Ground state of a quantum graph with two independent loops and six Dirichlet ends

The wires are AB, AC, AD, AG, BE, CF, DF, EG, BO, CO, DO, EO, FO, GO of length 1. On each, the Hamiltonian is −d²/dx². At an end marked O, ψ = 0. At the vertices A to G, ψ is continuous and its outgoing slopes add up to zero. Bound the lowest level λ₁.

Bounds are rounded outwards (lower ones down, upper ones up), and the tabulated energies are rounded up. Gaps come from the printed bounds.

The total length is 14, and every point has two routes to O that share no wire, so rearrangement onto an interval gives λ₁ ≥ π²/196 ≥ 0.0503.

The torsion function w solves −w″ = 1. Its vertex values, named after the vertices, obey Σ(own − neighbour's)/ℓ = Σℓ/2, summed over a vertex's wires, of lengths ℓ:

4A − B − C − D − G = 2
−2A + 6B − 2E = 3
−2A + 6C − 2F = 3
−2A + 6D − 2F = 3
−2B + 6E − 2G = 3
−2C − 2D + 6F = 3
−2A − 2E + 6G = 3

So (A, B, C, D, E, F, G) = (19, 15, 15, 15, 14, 14, 15)/8.

wire | ℓ | w, with x from the first end | maximum | ∫w | ∫w²
AB | 1 | 19/8 − x²/2 | 19/8 at A | 53/24 | 4.89896
AC | 1 | 19/8 − x²/2 | 19/8 at A | 53/24 | 4.89896
AD | 1 | 19/8 − x²/2 | 19/8 at A | 53/24 | 4.89896
AG | 1 | 19/8 − x²/2 | 19/8 at A | 53/24 | 4.89896
BE | 1 | 15/8 + 3x/8 − x²/2 | 1.945 at x = 3/8 | 91/48 | 3.59688
CF | 1 | 15/8 + 3x/8 − x²/2 | 1.945 at x = 3/8 | 91/48 | 3.59688
DF | 1 | 15/8 + 3x/8 − x²/2 | 1.945 at x = 3/8 | 91/48 | 3.59688
EG | 1 | 7/4 + 5x/8 − x²/2 | 1.945 at x = 5/8 | 91/48 | 3.59688
BO | 1 | 15/8 − 11x/8 − x²/2 | 15/8 at B | 49/48 | 1.33646
CO | 1 | 15/8 − 11x/8 − x²/2 | 15/8 at C | 49/48 | 1.33646
DO | 1 | 15/8 − 11x/8 − x²/2 | 15/8 at D | 49/48 | 1.33646
EO | 1 | 7/4 − 5x/4 − x²/2 | 7/4 at E | 23/24 | 1.17500
FO | 1 | 7/4 − 5x/4 − x²/2 | 7/4 at F | 23/24 | 1.17500
GO | 1 | 15/8 − 11x/8 − x²/2 | 15/8 at G | 49/48 | 1.33646

For a positive function, the least value of −w″/w is a lower bound (Barta), so λ₁ ≥ 1/max w ≥ 0.4210. As a trial state, w gives λ₁ ≤ ∫w/∫w² ≈ 22.417/41.679, at most 0.5379.

A bound on λ₂ comes from the trace of the Green function. Between vertices it is the inverse R of the conductance matrix, and 336R has the lower triangle

A: 147
B: 63 155
C: 63 27 155
D: 63 27 43 155
E: 42 66 18 18 156
F: 42 18 66 66 12 156
G: 63 43 27 27 66 18 155

Setting ψ = 0 at all vertices lowers no level, and reduces Σ1/λₙ by T = Σℓ(Rᵤᵤ + Rᵤᵥ + Rᵥᵥ)/3 = (365 + 365 + 365 + 365 + 377 + 377 + 377 + 377 + 155 + 155 + 155 + 156 + 156 + 155)/1008 = 325/84. It leaves the lowest levels π² and π². So 1/λ₁ ≤ T + 1/π², or λ₁ ≥ 0.2518, and 1/λ₂ ≤ T + 2/π² − 1/0.5379, or λ₂ ≥ 0.451. That fails to clear 0.5379.

Grounding one more vertex (ψ = 0 there) gives a lowest level of at most λ₂. The new torsion function peaks at 1.112 for A, 1.708 for B, 1.708 for C, 1.708 for D, 1.940 for E, 1.940 for F and 1.708 for G. With A grounded it has B = 6/7, C = 6/7, D = 6/7, E = 15/14, F = 15/14, G = 6/7 and peaks on BE, on CF, on DF and on EG, so Barta gives λ₂ ≥ 0.899.

With more digits, the energy of w is 22.4167/41.6792 ≈ 0.53784, and its variance is 14/41.6792 − 0.53784² ≈ 0.04663. Temple's bound is 0.53784 − 0.04663/(0.899 − 0.53784), so λ₁ ≥ 0.4087, no better than Barta's 0.4210. Each further step solves −v″ = w and replaces w by v. The table gives its energy and variance, and Temple's bound both with λ₂ ≥ 0.899 and with λ₂ ≥ 1.16, which an exact count of levels proves.

step | upper | variance | lower, with 0.899 | with 1.16 | smaller gap/upper | time so far
1 | 0.53784 | 0.04663 | 0.4087 | 0.4628 | 14% | <1 ms
2 | 0.53263 | 0.0003042 | 0.53179 | 0.53214 | 0.092% | 3 ms
3 | 0.532508 | 1.08×10⁻⁵ | 0.532478 | 0.532490 | 0.0034% | 4 ms
4 | 0.53250271 | 4.9×10⁻⁷ | 0.53250137 | 0.53250192 | 0.00015% | 6 ms